The 3sσ level of NC¹²⁺ at R = 1.5 bohr

An electron in ℝ³ has H = −½Δ − 7/r_A − 6/r_B in atomic units, with A and B fixed 1.5 apart. In ξ = (r_A+r_B)/1.5 and η = (r_B−r_A)/1.5, 3sσ has axial angular momentum m = 0, 2 nodes in ξ and no node in η. We enclose the 3sσ eigenvalue E.

Bounds are rounded outwards (lower ones down, upper ones up). Gaps and percentages come from the printed numbers, unless stated otherwise.

At R = 0 the level is the 3s state of charge 13, at −169/18. At large R, 3sσ becomes A's n = 3 parabolic state with n₁ = 2, n₂ = 0, at −49/18.

With E = −(8/9)p², 2r_Ar_B(H−E) splits into
X = −∂(ξ²−1)∂ + p²(ξ²−1) − 19.5ξ on ξ > 1 and Y = −∂(1−η²)∂ + p²(1−η²) − 1.5η on |η| < 1.
Let α be X's third eigenvalue, and β Y's lowest. Both grow with p, and they cancel at the p of 3sσ. So any p and λ with α ≥ λ ≥ −β prove E ≥ −(8/9)p², and the reverse inequalities prove the reverse.

For a lower bound take p = 2.39 and λ = −2.2, and put ν = 19.5/2p = 975/239 and x = 4.78(ξ−1). Expand in Laguerre functions, f = e^(−x/2) Σ cₖLₖ(x). X is the diagonal 9.56(k+1/2) − ν(ν−1) − 19.5, plus D†D with D = x d/dx + x/2 − 736/239. D†D is a sum of squares that link neighbouring k. Dropping the squares that reach k ≥ 4 can only lower X + 2.2. It leaves a diagonal tail ≥ 13.1 and this form, exact in the proof and rounded here:
−25.08c₀² − 15.52c₁² − 5.963c₂² + 3.597c₃² + (3.079c₀ + c₁)² + (2.079c₁ + 2c₂)² + (1.079c₂ + 3c₃)².
Gaussian elimination, here and below on the exact form, gives the pivots −15.6 (c₀), −9.59 (c₁), 1.01 (c₂), 2.17 (c₃). Each negative one counts an eigenvalue under λ, and with 2 negative pivots, α ≥ −2.2.

On series Σ (2l+1)uₗPₗ(η) of Legendre polynomials, Y − 2.2 has the form Σ [(2l+1)(l²+l−3.7)uₗ² + 1.5(l+1)(uₗ−uₗ₊₁)² + 5.7121(l+1)(l+2)(uₗ−uₗ₊₂)²/(2l+3)]. Dropping the squares that reach l ≥ 4 leaves a tail ≥ 16.3 and this symmetric 4×4 band matrix:
l | diagonal | to l+1 | to l+2 | pivot
0 | 1.608 | −1.5 | −3.808 | 1.61
1 | 6.255 | −3 | −6.855 | 4.86
2 | 22.81 | −4.5 | – | 4.95
3 | 69.45 | – | – | 21.6
With no negative pivot, β ≥ 2.2 and E ≥ −(8/9)(2.39)² ≥ −5.08.

For an upper bound keep every square, but set the coefficients with k ≥ 4 or l ≥ 4 to zero, which can only raise α and β. At p = 2.36, λ = −2.5 and ν = 975/236, X + 2.5 gives
−25.22c₀² − 15.78c₁² − 6.337c₂² + 3.103c₃² + (3.131c₀ + c₁)² + (2.131c₁ + 2c₂)² + (1.131c₂ + 3c₃)² + (0.1314c₃)²,
with pivots −15.4 (c₀), −9.60 (c₁), 0.836 (c₂), −1.65 (c₃), so α < −2.5. Y − 2.5 gives Σ [(2l+1)(l²+l−4)uₗ² + 1.5(l+1)(uₗ−uₗ₊₁)² + 5.5696(l+1)(l+2)(uₗ−uₗ₊₂)²/(2l+3)], which is about −6.4 at (u₀, u₁, u₂, u₃) = (15, 7, 3, 1). So β < 2.5 and E < −4.95.

Keeping N Laguerre and L Legendre terms, and tuning p, gives these bounds on E. The spreads are the distances between the two bounds on α, and on β, at the true p.
N | L | α spread | β spread | lower | upper | gap/(−E) | time
0 | 0 | – | – | −7.46 | none | – | 5 ms
4 | 2 | 0.0008 | 4 | −5.74 | −4.85 | 18% | 7 ms
4 | 4 | 0.0008 | 0.2 | −5.034 | −4.980 | 1.1% | 7 ms
4 | 6 | 0.0008 | 0.001 | −4.98358 | −4.98315 | 0.0086% | 6 ms
5 | 8 | 1×10⁻⁵ | 1×10⁻⁶ | −4.9832610 | −4.9832580 | 6.0×10⁻⁵% | 8 ms
6 | 10 | 4×10⁻⁷ | 6×10⁻¹⁰ | −4.983259410 | −4.983259314 | 1.9×10⁻⁶% | 9 ms
The first row, with no squares, solves 10p + 9.75/p − 95.0625/p² = 21. With long cuts but one whole group of squares omitted, the bound is −6.22 without D†D (25% too low), −5.70 without p²(1−η²) (14% too low) and −5.15 without 1.5(1−η) (3.3% too low).

Uncertified, the eigenfunctions of X and Y for 3sσ have ⟨ξ⟩ = 1.977, ⟨ξ²⟩ = 4.721, ⟨η⟩ = 0.701 and ⟨η²⟩ = 0.600. So ⟨1/r_A⟩ = (4/3)(1.977 + 0.701)/(4.721 − 0.600) = 0.866, ⟨1/r_B⟩ = (4/3)(1.977 − 0.701)/(4.721 − 0.600) = 0.413. Their unrounded values give ⟨−½Δ⟩ = 3.56 and, by the virial theorem, dE/dR = 0.95.

Going through the united atom's n = 3 shell, cuts that reach a gap of 0.01% before rounding give:
level | ξ, η nodes | p | N | L | E
3sσ | 2, 0 | 2.4 | 4 | 6 | [−4.9836, −4.9831]
3pσ | 1, 1 | 3.0 | 4 | 7 | [−8.0631, −8.0628]
3pπ | 1, 0 | 2.5 | 4 | 6 | [−5.5855, −5.5853]
3dσ | 0, 2 | 3.6 | 3 | 9 | [−11.753, −11.752]
3dπ | 0, 1 | 3.1 | 3 | 6 | [−8.7649, −8.7644]
3dδ | 0, 0 | 2.7 | 3 | 5 | [−6.3238, −6.3235]
This proves 3dσ < 3dπ < 3pσ < 3dδ < 3pπ < 3sσ.